Bounds on the spread of a π₁ hole in isocyanuric acid

Isocyanuric acid, C₃H₃N₃O₃, is the planar ring NH–C(O)–NH–C(O)–NH–C(O), numbered 1 to 6 in that order, with O7 on C2, O8 on C4 and O9 on C6. The ring atoms lie on a circle in the yz plane, with z pointing from its centre to N1 and numbers increasing from +z towards +y, and outside bonds are radial. Its bonds, and their symmetric copies, are N1–C2 = 1.39, C2–O7 = 1.21 and N–H = 1.01 Å. Ĥ is the Coulomb Hamiltonian of 12 π electrons (54 more are frozen) in 9 orbitals: π₁² π₂² π₃² π₄² π₅² π₆² of Hartree–Fock (RHF) in cc-pVDZ, and the 3 virtual π combinations closest to the STO-3G space. Its rounded integrals define a finite-basis problem, not the continuum one. Energies are in eV, with totals counted from E(RHF) = −503.417 Eh. The Fock levels are π₁ −19.31, π₂ −16.65, π₃ −16.65, π₄ −12.61, π₅ −12.61, π₆ −12.11, π₇ 5.86, π₈ 5.86 and π₉ 9.32. Percentages are uncertified weights of vectors in excitations i → a of the RHF determinant (only the largest are listed).

ψ is the lowest of 1292 ¹A₁ states (in C₂v). An electron is suddenly removed from π₁. Bound the probability F(t) that the ion is left less than t above ψ, from k Lanczos steps on the normalized hole state. Their diagonal and off-diagonal elements a_k and b_k are fixed by its first 2k energy moments (ψ comes from an untimed, verified diagonalization). Bounds are rounded outwards. Widths are taken from the printed bounds; other table entries, intermediate steps and diagnostics use unrounded values.

The π₁ spin orbital has occupation 0.9942, and its hole spreads over 3048 ²B₁ states with mean a₁ = 19.178, against Koopmans' 19.31. The variance, b₁² = 3.930², is 9.2% π₄ π₆ → π₇, 9.2% π₅ π₆ → π₈ and 7.4% π₅² → π₉. By Cantelli, F(15) ≤ 3.930²/(3.930² + 4.178²) ≈ 0.470 and F(27) ≥ 7.822²/(3.930² + 7.822²) ≈ 0.798.

With a₂ = 28.570 and b₂ = 6.727, the orthonormal polynomials at t = 21 are p₁ = 1.822/3.930 = 0.4636 and p₂ = (−7.570×0.4636 − 3.930)/6.727 = −1.1059. So a line at 21 can hold at most 1/(1 + 0.4636² + 1.1059²) ≈ 0.411. It does so when the Lanczos matrix is extended to 3×3 with the diagonal element 21 − 6.727×0.4636/(−1.1059) ≈ 23.8, which gives the rounded weights 0.5432 at 16.5, 0.4102 at 21 and 0.0465 at 34. By the Chebyshev–Markov–Stieltjes inequalities, its weight below t, without and with that line, encloses the true one: F(21) is in [0.543, 0.954]. No gap is needed.

The chain goes on with (a, b) = (36.9, 10.3), (42.9, 13.3), …, and 32 steps take 350 ms. The table bounds F(t), and its last row the most that any cell of a fine partition of the energy axis can hold:
t | k = 1 | k = 2 | k = 4 | k = 8 | k = 16 | k = 32
15 | [0, 0.470] | [0, 0.220] | [0, 0.034] | [0, 0.004] | [0, 0.001] | [0, 0.001]
17 | [0, 0.766] | [0, 0.694] | [0, 0.579] | [0, 0.423] | [0, 0.029] | [0, 0.001]
18 | [0, 0.918] | [0.001, 0.909] | [0.249, 0.833] | [0.551, 0.785] | [0.730, 0.741] | [0.736, 0.738]
19 | [0, 0.999] | [0.149, 0.937] | [0.581, 0.846] | [0.685, 0.805] | [0.735, 0.745] | [0.736, 0.738]
20 | [0.041, 1] | [0.379, 0.947] | [0.682, 0.860] | [0.718, 0.832] | [0.736, 0.770] | [0.736, 0.738]
21 | [0.176, 1] | [0.543, 0.954] | [0.724, 0.878] | [0.736, 0.862] | [0.748, 0.851] | [0.828, 0.832]
23 | [0.485, 1] | [0.709, 0.968] | [0.763, 0.930] | [0.780, 0.911] | [0.831, 0.870] | [0.840, 0.865]
27 | [0.798, 1] | [0.829, 0.995] | [0.854, 0.989] | [0.872, 0.983] | [0.893, 0.974] | [0.928, 0.962]
any one line | ≤ 1 | ≤ 0.92 | ≤ 0.82 | ≤ 0.76 | ≤ 0.74 | ≤ 0.74

Diagonalization (uncertified) finds the main lines 0.74 at 17.23 (67% π₁ hole), 0.094 at 20.60 (12% π₄ π₆ → π₇), 0.038 at 25.74 (10% π₄ π₅ π₆ → π₇ π₈) and 0.034 at 26.15 (11% π₆² → π₉). The widest interval left, at t = 27, is 0.85 eV from the line at 26.15. By k = 32, at least 26% of the π₁ hole is provably outside its strongest line.

For each hole, the same bounds on F at a window's two ends bound the weight in it:
hole | occupation | a₁ | b₁ | k | heaviest Ritz line | window | weight in it
π₁ | 0.994 | 19.18 | 3.93 | 32 | 0.737 at 17.23 | 15 to 19 | [0.736, 0.738]
π₃ | 0.989 | 16.77 | 4.18 | 32 | 0.798 at 14.91 | 13 to 17 | [0.797, 0.799]
π₅ | 0.991 | 12.64 | 4.76 | 32 | 0.907 at 11.23 | 9 to 13 | [0.906, 0.907]
π₆ | 0.986 | 12.39 | 5.14 | 32 | 0.890 at 10.71 | 9 to 13 | [0.890, 0.891]